The best order of 6 unequal screened charges in a linear harmonic trap

6 classical particles move on the x axis: 2 of kind A (charge q = 1, trap energy 0.5x² − 0.2x), 1 of kind B (charge q = 2, trap energy x² − 0.2x), 2 of kind C (charge q = 2, trap energy x² − 0.4x) and 1 of kind D (charge q = 4, trap energy 2x² − 0.4x). A pair at distance r adds qq′ exp(−r)/r. Find the order in the ground state, and enclose its energy E₀.

Bounds, including the cost of other orders, are rounded outwards (lower ones down, upper ones up), and the closest rival's energy down and its slack up. Percentages come from the printed bounds.

In a fixed order each pair energy is convex in x′ − x, so it lies above its tangent at trial positions, a constant force qq′ e⁻ʳ(1 + r)/r². The particles then decouple. With G the net force on one from the others and the linear term, minimizing kx²/2 − Gx, where k = q, gives E ≥ E_trial − Σ (kx − G)²/(2k) for that whole order. Take ABDCCA at −2.23, −1.35, −0.23, 0.82, 1.71, 2.59. For each later particle, a row gives the distance, the pair energy and the force on that particle.
A₁ | 0.88, 0.9427, 2.014 | 2, 0.2707, 0.406 | 3.05, 0.0311, 0.041 | 3.94, 0.0099, 0.012 | 4.82, 0.0017, 0.002
B₂ | 1.12, 2.3306, 4.411 | 2.17, 0.2105, 0.307 | 3.06, 0.0613, 0.081 | 3.94, 0.0099, 0.012
D₃ | 1.05, 2.6662, 5.205 | 1.94, 0.5926, 0.898 | 2.82, 0.0845, 0.115
C₄ | 0.89, 1.8456, 3.919 | 1.77, 0.1925, 0.301
C₅ | 0.88, 0.9427, 2.014
particle | G | kx | slack
A₁ | −2.275 | −2.23 | 0.0010
B₂ | −2.597 | −2.7 | 0.0027
D₃ | −1.001 | −0.92 | 0.00082
C₄ | 1.733 | 1.64 | 0.0022
C₅ | 3.296 | 3.42 | 0.0038
A₆ | 2.644 | 2.59 | 0.0015
The rows' pair energies sum to 1.2561 + 2.6123 + 3.3433 + 2.0381 + 0.9427, and the trap adds 10.6433. The minimum for ABDCCA is therefore in [20.823, 20.836].

trial for ABDCCA | lower | upper | gap/E₀
equal spacing 1 from −2.3, matched to the equilibrium | 18.1 | 21.2 | 15%
equilibrium rounded to 0.1 | 20.52 | 20.87 | 1.7%
equilibrium rounded to 0.01 | 20.823 | 20.836 | 0.062%
equilibrium rounded to 0.001 | 20.834776 | 20.834829 | 0.00025%

The closest rival, BDCCAA, taken at −1.85, −0.63, 0.41, 1.25, 2, 2.69, has the unbalanced forces 0.014, −0.093, 0.13, −0.022, −0.058, 0.04, so it can't go below its energy less its slack, 21.018 − 0.008 = 21.01. Certifying all 180 orders at their equilibria, in interval arithmetic, took 0.2 s. The table has the lowest 14 and the highest two.
rank | order | spacings | E, at least
1 | ABDCCA | 0.89, 1.12, 1.05, 0.88, 0.89 | 20.834823
2 | BDCCAA | 1.22, 1.05, 0.84, 0.75, 0.70 | 21.018
3 | BADCCA | 0.79, 0.92, 1.05, 0.88, 0.89 | 21.025
4 | BCDCAA | 0.97, 1.06, 1.07, 0.76, 0.70 | 21.048
5 | ABCDCA | 0.88, 0.88, 1.04, 1.12, 0.90 | 21.123
6 | ABDCAC | 0.89, 1.11, 1.05, 0.71, 0.77 | 21.175
7 | BCDACA | 0.97, 1.06, 0.89, 0.72, 0.88 | 21.188
8 | BDCACA | 1.22, 1.04, 0.67, 0.70, 0.88 | 21.202
9 | BDACCA | 1.21, 0.86, 0.67, 0.87, 0.88 | 21.215
10 | CBDCAA | 0.95, 1.07, 1.07, 0.76, 0.70 | 21.240
11 | ABDACC | 0.89, 1.11, 0.87, 0.69, 0.95 | 21.255
12 | ACDBCA | 0.89, 1.10, 1.04, 0.89, 0.89 | 21.265
13 | AABDCC | 0.69, 0.75, 1.06, 1.08, 0.97 | 21.267
14 | ADBCCA | 1.14, 1.05, 0.82, 0.87, 0.88 | 21.284
179 | CACABD | 0.75, 0.68, 0.63, 0.63, 1.05 | 23.92
180 | CCAABD | 0.93, 0.64, 0.49, 0.62, 1.05 | 24.10
The first equilibrium's energy is at most 20.834824. So 20.834823 ≤ E₀ ≤ 20.834824, and the ground state is ABDCCA. Any other order costs at least 0.18 more, about 0.86% of E₀.